Ising model on the NbO net, with J₁, J₃, J₄, J₄′ and J₅

The infinite NbO net consists of the integer points (x, y, z) with one or two odd coordinates, with metric R² = x² + y² + z². Each site has a spin σ = ±1, and H = Σ J σᵢσⱼ, counting each pair once, with couplings labelled by symmetry class.

class | R² | example | pairs per site
1 | 1 | (1,0,0) to (1,1,0) | 2
3 | 3 | (1,1,0) to (0,0,1) | 4
4 | 4 | (0,1,0) to (2,1,0), a site at its midpoint | 2
4′ | 4 | (−1,0,0) to (1,0,0), no site at its midpoint | 1
5 | 5 | (−1,0,0) to (1,1,0) | 8

Bound the ground-state energy per site, E₀, for (J₁, J₃, J₄, J₄′, J₅) = (−12, 7, 8, 8, −7) and (5, 2, 2, −1, −1).

With spatial averages C = ⟨σᵢσⱼ⟩, the energy per site is E = 2J₁C₁ + 4J₃C₃ + 2J₄C₄ + J₄′C₄′ + 8J₅C₅. An inequality that holds in every state of a small cluster can be averaged over all the cluster's symmetry images. That makes it a linear constraint on these moments in any configuration, periodic or not. Below, a, b, c, … are the values on a cluster's sites, in order, and brackets give the classes of their pairs. Each step adds a constraint that the last optimum violates, and minimizes E again. The steps were picked from a wider search, with the final certificate known.

For (−12, 7, 8, 8, −7), E = −24C₁ + 28C₃ + 16C₄ + 8C₄′ − 56C₅. Term by term, E ≥ −132 at the moments (C₁, C₃, C₄, C₄′, C₅) = (1, −1, −1, −1, 1).
On the triangle a (1,0,0), b (−1,1,0), c (1,2,0) [ac in class 4; ab, bc in 5], ⟨(a−b+c)²⟩ = 3 + 2C₄ − 4C₅ ≥ 1, as the sum is odd, so L₁ = 1 + C₄ − 2C₅ ≥ 0. It was −2 at the last optimum; now linear programming gives E ≥ −100 at (1, −1, 1, −1, 1).
On the triangle a (−1,0,0), b (1,0,0), c (0,1,1) [ac, bc in 3; ab in 4′], (a+b+c)² ≥ 1 gives L₂ = 1 + 2C₃ + C₄′ ≥ 0. It was −2; now E ≥ −84 at (1, −1, 1, 1, 1).
On a (0,−1,0), b (−1,0,0), c (1,0,0), d (−1,1,0), e (0,1,0), f (1,1,0), g (0,0,1) [bd, cf, de, ef in 1; ab, ac, ag, be, bg, ce, cg, eg in a further class 2, with R² = 2; dg, fg in 3; df in 4; ae, bc in 4′; ad, af, bf, cd in 5], ⟨(a+b+c−d+e−f−g)²⟩ = 7 − 8C₁ + 4C₃ + 2C₄ + 4C₄′ − 8C₅ ≥ 1, so L₃ = 3 − 4C₁ + 2C₃ + C₄ + 2C₄′ − 4C₅ ≥ 0. It was −4; now E ≥ −60 at (0, −1, 1, 1, 1).
On (0,1,0), (0,0,1), (2,1,1) [ab in 2; ac, bc in 5], (a+b−c)² ≥ 1 gives 1 − 2C₅ + C₂ ≥ 0. On a (1,−1,0), b (−1,0,0), c (0,1,0), d (1,1,0), e (0,0,1) [cd in 1; bc, be, ce in 2; ae, de in 3; ad in 4; ab, ac, bd in 5], ⟨(a−b−c+d+e)²⟩ = 5 − 2C₁ + 4C₃ + 2C₄ − 6C₅ − 2C₂ ≥ 1, so 2 − C₁ + 2C₃ + C₄ − 3C₅ − C₂ ≥ 0. Adding these two cancels C₂ and leaves L₄ = 3 − C₁ + 2C₃ + C₄ − 5C₅ ≥ 0. It was −3; now E ≥ −44 at (5/8, −1, −1, 1, −1/8).
On (0,1,0), (2,1,0), (1,0,1) [ac, bc in 3; ab in 4], (a+b+c)² ≥ 1 gives L₅ = 1 + 2C₃ + C₄ ≥ 0. It was −2; now E ≥ −39 at (3/4, −1/4, −1/2, 1, 1/4).
On the sites of L₃, ⟨(2d+2f+g−a−b−c−e)²⟩ = 13 − 16C₁ + 8C₃ + 8C₄ + 4C₄′ − 16C₅ ≥ 1, so L₆ = 3 − 4C₁ + 2C₃ + 2C₄ + C₄′ − 4C₅ ≥ 0. It was −3/2; now E ≥ −192/5 at (0, −2/5, −1/5, −1/5, 2/5).
On a (1,0,−1), b (0,−1,0), c (1,−1,0), d (−1,0,0), e (0,1,0), f (1,1,0), g (1,0,1), add these lines, whose means follow the arrows:
  −(bc + ef) → −2C₁
  ab + ae + bg + eg → 4C₃
  ag + cf → 2C₄
  2be → 2C₄′
  −(ad + bf + cd + ce + df + dg) → −6C₅
Over 2⁷ states the least sum is −4, so L₇ = 2 − C₁ + 2C₃ + C₄ + C₄′ − 3C₅ ≥ 0. It was −2/5; now E ≥ −112/3 at (1/3, −2/3, 1/3, 1/3, 1/3).
The certificate is E + 112/3 = (5/3)L₃ + (20/3)L₄ + L₅ + 2L₆ + (8/3)L₇, in which no term is negative. From above, a search of periodic cells suggests σ = −1 only at (1,0,0), (0,0,1), (1,0,1), (0,1,1), (0,0,3), (1,0,3), with periods (2,2,0), (2,0,2), (0,2,2) (12-site cell). Per cell 8 of 24, 40 of 48, 8 of 24, 4 of 12 and 32 of 96 pairs are antiparallel, which matches the optimum, so E₀ = −112/3.
Relative to the ordering energy (a uniformly random configuration’s energy minus this one’s), 112/3, the gap went 254%, 168%, 125%, 61%, 18%, 4.5%, 2.9%, 0, and dropping one constraint reopens it to 1.8% (L₃), 32% (L₄), 4.5% (L₆) or 2.9% (L₇). Dropping just L₅ costs nothing. For general couplings the multipliers are (14J₃ + 4J₅ − 5J₁ − 14J₄ − J₄′)/6 on L₃, (4J₃ − J₁ − 4J₄ − 2J₄′ − 4J₅)/3 on L₄, (6J₃ + 4J₅ − J₁ − 2J₄ − J₄′)/2 on L₅, 2J₄ − 2J₃ on L₆ and (5J₁ − 8J₃ + 8J₄ + 4J₄′ − 4J₅)/3 on L₇. Varying J₃ alone, the proof holds for 20/3 ≤ J₃ ≤ 8.

For (5, 2, 2, −1, −1), E = 10C₁ + 8C₃ + 4C₄ − C₄′ − 8C₅. With L₁ to L₇, E ≥ −99/5 at (−1, −1, 1, 1, 3/5).
On (−1,0,0), (1,0,0), (1,1,0) [bc in 1; ab in 4′; ac in 5], (b+c−a)² ≥ 1 gives L₈ = 1 + C₁ − C₄′ − C₅ ≥ 0. It was −8/5; now E ≥ −49/3 at (−1, −1/3, −1/3, −1/3, 1/3).
On (0,1,0), (1,1,0), (2,1,0) [ab, bc in 1; ac in 4], (a+b+c)² ≥ 1 gives L₉ = 1 + 2C₁ + C₄ ≥ 0. It was −4/3; now E ≥ −13 at (−1, 0, 1, −1, 1).
On a (−1,0,0), b (0,1,0), c (1,1,0), d (0,0,1), e (1,0,1) [bc, de in 1; ab, ad, bd, ce in 2; be, cd in 3; ac, ae in 5], ⟨(b+c+d+e−a)²⟩ = 5 + 4C₁ + 4C₃ − 4C₅ ≥ 1, so L₁₀ = 1 + C₁ + C₃ − C₅ ≥ 0. It was −1; now E ≥ −31/3 at (−1/3, −1/3, −1/3, 1/3, 1/3).
On a (1,−1,0), b (−1,0,0), c (1,0,0), d (1,1,0), e (0,0,1) [ac, cd in 1; be, ce in 2; ae, de in 3; ad in 4; bc in 4′; ab, bd in 5], ⟨(a−b+c+d+e)²⟩ = 5 + 4C₁ + 4C₃ + 2C₄ − 2C₄′ − 4C₅ ≥ 1, so L₁₁ = 2 + 2C₁ + 2C₃ + C₄ − C₄′ − 2C₅ ≥ 0. It was −2/3; now E ≥ −29/3 at (−1/3, −1/3, −1/3, −1/3, 1/3).
On a (1,0,−1), b (1,0,0), c (0,1,0), d (1,1,0), e (2,1,0), f (1,2,0), g (1,0,1), add:
  ab + bd + bg + cd + de − df → 4C₁
  2(ac + ae + cg + eg) → 8C₃
  2(ag + ce) − bf → 3C₄
  −2(af + fg) → −4C₅
  ad + bc + be + dg − 2(cf + ef) → 0, in class 2
Over 2⁷ states the least sum is −5, so L₁₂ = 5 + 4C₁ + 8C₃ + 3C₄ − 4C₅ ≥ 0. It was −4/3; now E ≥ −65/7 at (−3/7, −1/7, −1/7, −1/7, 3/7).
On a (0,0,−1), b (1,0,−1), c (2,0,−1), d (0,−1,0), e (1,−1,0), f (2,−1,0), g (1,0,0), k (0,1,0), l (1,1,0), m (2,1,0), o (0,−1,1), p (2,−1,1), r (0,0,1), s (1,0,1), t (2,0,1), u (0,1,1), v (2,1,1), add:
  4(bg + de + ef + kl + lm + or + pt + rs + ru + st + tv) + 2(ab + bc + eg + gl) → 52C₁
  2(ae + al + ce + cl + ds + er + et + fs + go + gp + gu + gv + ks + lr + lt + ms) → 32C₃
  4(ac + ou + pv) + 3(df + km) + 2rt − 2el − 4bs → 14C₄
  −2(ar + ct + dk + fm + op + uv) → −12C₄′
  −2(ao + au + cp + cv + dp + du + fo + fv + ko + kv + mp + mu + ot + pr + rv + tu) − 3(dl + ek + em + fl) − 4(as + br + bt + cs) → −60C₅
Over 2¹⁷ states the least sum is −46, so L₁₃ = 23 + 26C₁ + 16C₃ + 7C₄ − 6C₄′ − 30C₅ ≥ 0. It was −24/7; now E ≥ −79/9 at (−5/9, −1/3, 1/9, 1/9, 1/9).
The certificate is E + 79/9 = (35/27)L₉ + (34/27)L₁₀ + (1/9)L₁₁ + (14/27)L₁₂ + (4/27)L₁₃. Take σ = −1 only where 2x + 3y − 2z ≡ 0, 1, 2 mod 6 (18-site cell). Per cell 28 of 36, 48 of 72, 16 of 36, 8 of 18 and 64 of 144 pairs are antiparallel, which matches the optimum, so E₀ = −79/9.
Relative to the ordering energy, 79/9, the gap went 126%, 86%, 48%, 18%, 10%, 5.8%, 0, and dropping one constraint reopens it to 25% (L₉), 5.4% (L₁₀), 0.25% (L₁₁), 7.1% (L₁₂) or 5.8% (L₁₃). As C₃ = −1/3 − (1/9)L₉ + (7/9)L₁₀ + (1/3)L₁₁ + (1/18)L₁₂ − (1/18)L₁₃, any configuration within ε of E₀ has −1/3 − (3/8)ε ≤ C₃ ≤ −1/3 + 3ε.

The searches whose results were kept took 3 s.